The scattering parameter of the Gaussian shell of radius 4 in the d wave, bounded by its Born series

In the continuum in three dimensions, H = −∇² + g v(r) (ħ = 1, mass ½), with v(r) = e^(−(r − 4)²). At zero energy and ℓ = 2 the radial function R approaches r² − a/r³. How tightly do N Born terms confine a at g = 3 and g = −0.97, and what changes with ℓ = 3?

Bounds are rounded outwards (lower ones down, upper ones up), as is the limit on the eigenvalues x, but coefficients in formulas go to the nearest. Percentages, except shares of μ, come from the printed numbers.

In the Born series a = m₀g − m₁g² + m₂g³ − …, each order inserts v and the zero-energy Green function min(r, s)²/(5 max(r, s)³) once more. Piecewise Taylor polynomials enclose these nested integrals in 0.5 s:

m₀ = ∫ r⁶ v dr/5 ≈ 2197.089
m₁ ≈ 1805.289, m₂ ≈ 1673.314, m₃ ≈ 1579.223, m₄ ≈ 1495.421, m₅ ≈ 1417.009, m₆ ≈ 1342.891

These are moments of a positive measure μ on the eigenvalues x of the Birman–Schwinger kernel K = √v (−∇²)⁻¹ √v, and a = ∫ g dμ/(1 + gx). Here Tr K ≈ 1.4180 and Tr K² ≈ 0.94716, which exceeds each x², so 0 < x < 1/1.02. For g > −1.02, Jensen's inequality for dμ shows that 2197.09g/(1 + 0.821673g) is below a for repulsion and above it for attraction. For x dμ it gives a ≤ 2197.09g − 1805.29g²/(1 + 0.926895g). For (1 − 1.02x)dμ, whose mean is (m₁ − 1.02m₂)/(m₀ − 1.02m₁) ≈ 0.276949, it gives a ≥ 495.733g/(1 + 0.276949g) + 1701.36g/(1 + 50g/51). With m₀m₂ − m₁² ≈ 417350, m₀m₃ − m₁m₂ ≈ 448880 and m₁m₃ − m₂² ≈ 50976, the two-point Gauss rule sharpens the first formula to (2197.09g + 557.780g²)/(1 + 1.07555g + 0.122142g²). Decimals are shown rounded, while these formulas, the Born sums and the bounds use unrounded ones. The tables use such rules for N moments, fixing nodes at the ends of the range as needed (Radau, Lobatto), and gaps are relative to a as found by direct integration.

At g = 3 the series diverges, its radius being below m₀/m₁ ≈ 1.217:
N | Born sum | lower | upper | gap
1 | 6591 | 1672 | 6592 | 225%
2 | −9656 | 1902 | 2469 | 26%
3 | 35520 | 2107 | 2294 | 8.5%
4 | −92390 | 2180.1 | 2241 | 2.8%
5 | 271000 | 2183.0 | 2190.2 | 0.33%
6 | −762000 | 2188.758 | 2189.73 | 0.044%
7 | 2175000 | 2188.781 | 2188.8421 | 0.0028%
Direct integration (uncertified) gives 2188.8357, so the upper bound has 86% of the slack at N = 4.

At g = −0.97 the sector has no bound state, since 0.97 < 1.02:
N | Born sum | lower | upper | gap
1 | −2131 | −43477 | −2131 | 182%
2 | −3830 | −36783 | −10499 | 116%
3 | −5357 | −34324 | −18963 | 68%
4 | −6755 | −32107 | −22421 | 43%
5 | −8039 | −25611 | −22648 | 13%
6 | −9220 | −22920 | −22663.52 | 1.1%
7 | −10305 | −22671.2 | −22663.907 | 0.032%
Direct integration (uncertified) gives −22663.920, so the four-term sum misses by 70% and the Gauss rule by 1.1%.

With ℓ = 3, R approaches r³ − a/r⁴:
m₀ = ∫ r⁸ v dr/7 ≈ 34731.63
m₁ ≈ 15919.08, m₂ ≈ 9021.314, m₃ ≈ 5315.711
Now Tr K ≈ 1.0128 and Tr K² ≈ 0.39007, so 0 < x < 1/1.6. For g > −1.6, 12457.0g/(1 + 0.160345g) + 22274.7g/(1 + 5g/8) ≤ a ≤ 34731.6g − 15919.1g²/(1 + 0.566698g). At g = 3 that is 48476 ≤ a ≤ 51134, around the integrated 49554, a gap of 5.4% instead of 8.5%. The Gauss rule (34731.6g + 7857.83g²)/(1 + 0.684590g + 0.0540349g²) gives a ≥ 49409. Numerically, the largest x is 1/1.676 instead of 1/1.055, and its share of μ 72% instead of 84%.